Densest packings on the tetragonal hyperhoneycomb net that avoid given separations

The infinite tetragonal hyperhoneycomb net has sites (0,1,−1), (0,0,0), (0,0,2), (1,0,3), repeated with periods (2,0,0), (0,2,0) and (1,1,6), with metric R² = 3x² + 3y² + z². Each site has an occupation n = 0 or 1. Pairs fall into symmetry classes, and no two particles may form a pair of an excluded class.

class | R² | example | pairs per site
1 | 4 | (0,1,−1) to (0,0,0), Δz = ±1 | 1
1′ | 4 | (0,0,0) to (0,0,2), Δz = ±2 | 1/2
2 | 12 | (0,0,0) to (1,0,3), Δz = ±3 | 2
2′ | 12 | (0,0,0) to (0,2,0), ends share 1 class-1 neighbour | 1
2″ | 12 | (0,0,0) to (2,0,0) | 1
3 | 16 | (0,0,0) to (2,0,2), Δz = ±2 | 2
3′ | 16 | (2,1,−1) to (0,0,0), Δz = ±1 | 2
4 | 22 | (1,1,−4) to (0,0,0) | 2

Bound the greatest density θ of this hard-core gas, over all configurations, when the excluded classes are {1, 1′, 2, 2′, 2″}, {1, 1′, 2, 2′, 2″, 3}, {1, 1′, 2, 2′, 2″, 3, 3′} or {1, 1′, 2, 2′, 2″, 3, 3′, 4}.

An inequality that holds in every state of a small cluster can be averaged over all the cluster's symmetry images. That makes it a linear constraint on θ = ⟨n⟩ in any configuration, periodic or not. Below, a, b, c, … are the values on a cluster's sites, in order, and brackets give the classes of their pairs.

Excluding {1, 1′, 2, 2′, 2″}.
On the pair a (0,1,−1), b (0,0,0) [excluded], ⟨(1−a)(1−b)⟩ = 1 − 2θ ≥ 0. Hence θ ≤ 1/2.
On the triangle a (0,1,−1), b (0,0,0), c (0,0,2) [all pairs excluded], only one particle fits, so 1 − 3θ ≥ 0. Hence θ ≤ 1/3.
On the centred triangle a (0,−1,−1), b (0,1,−1), c (0,0,0), d (0,0,2) [all pairs excluded], only one particle fits, so 1 − 4θ ≥ 0. Hence θ ≤ 1/4.
With particles only where 3x − 3y + 2z ≡ 1, 3 mod 12 (8-site cell, space group C222₁), θ = 1/4 is attained.

Excluding {1, 1′, 2, 2′, 2″, 3}.
On a (0,1,−1), b (0,0,0), c (0,2,0), d (0,0,2), e (0,2,2) [all pairs excluded], only one particle fits, so 1 − 5θ ≥ 0. Hence θ ≤ 1/5.
With particles only where 3x + 3y − 2z ≡ 0, 8 mod 15 (20-site cell, space group C2/c), θ = 1/5 is attained.

Excluding {1, 1′, 2, 2′, 2″, 3, 3′}.
On a (0,1,−1), b (2,1,−1), c (0,0,0), d (2,0,0), e (0,2,0), f (2,2,0), g (0,0,2), k (2,0,2), l (0,2,2), add these lines, whose means follow the arrows:
  l − (a + b + c + d + e + f + g) → −6θ
  bg − bl → 0, in a further class 5, with R² = 24
  cf + de − 2kl → 0, in a further class 5′, with R² = 24
  fg − dl → 0, in a further class 6, with R² = 28
Over 19 allowed states the least sum is −1, so 1 − 6θ ≥ 0. Hence θ ≤ 1/6.
With particles only where 4x + 2y + z ≡ 1, 10 mod 12 (12-site cell, space group Fdd2), θ = 1/6 is attained.

Excluding {1, 1′, 2, 2′, 2″, 3, 3′, 4}. The bound θ ≤ 1/6 still holds.
With the same packing, θ = 1/6 is attained.

excluded classes | sites in the largest cluster that the bound uses | upper bound | packing's density | gap relative to that density
{1, 1′, 2, 2′, 2″} | 4 | 1/4 | 1/4 | 0
{1, 1′, 2, 2′, 2″, 3} | 5 | 1/5 | 1/5 | 0
{1, 1′, 2, 2′, 2″, 3, 3′} | 9 | 1/6 | 1/6 | 0
{1, 1′, 2, 2′, 2″, 3, 3′, 4} | 9 | 1/6 | 1/6 | 0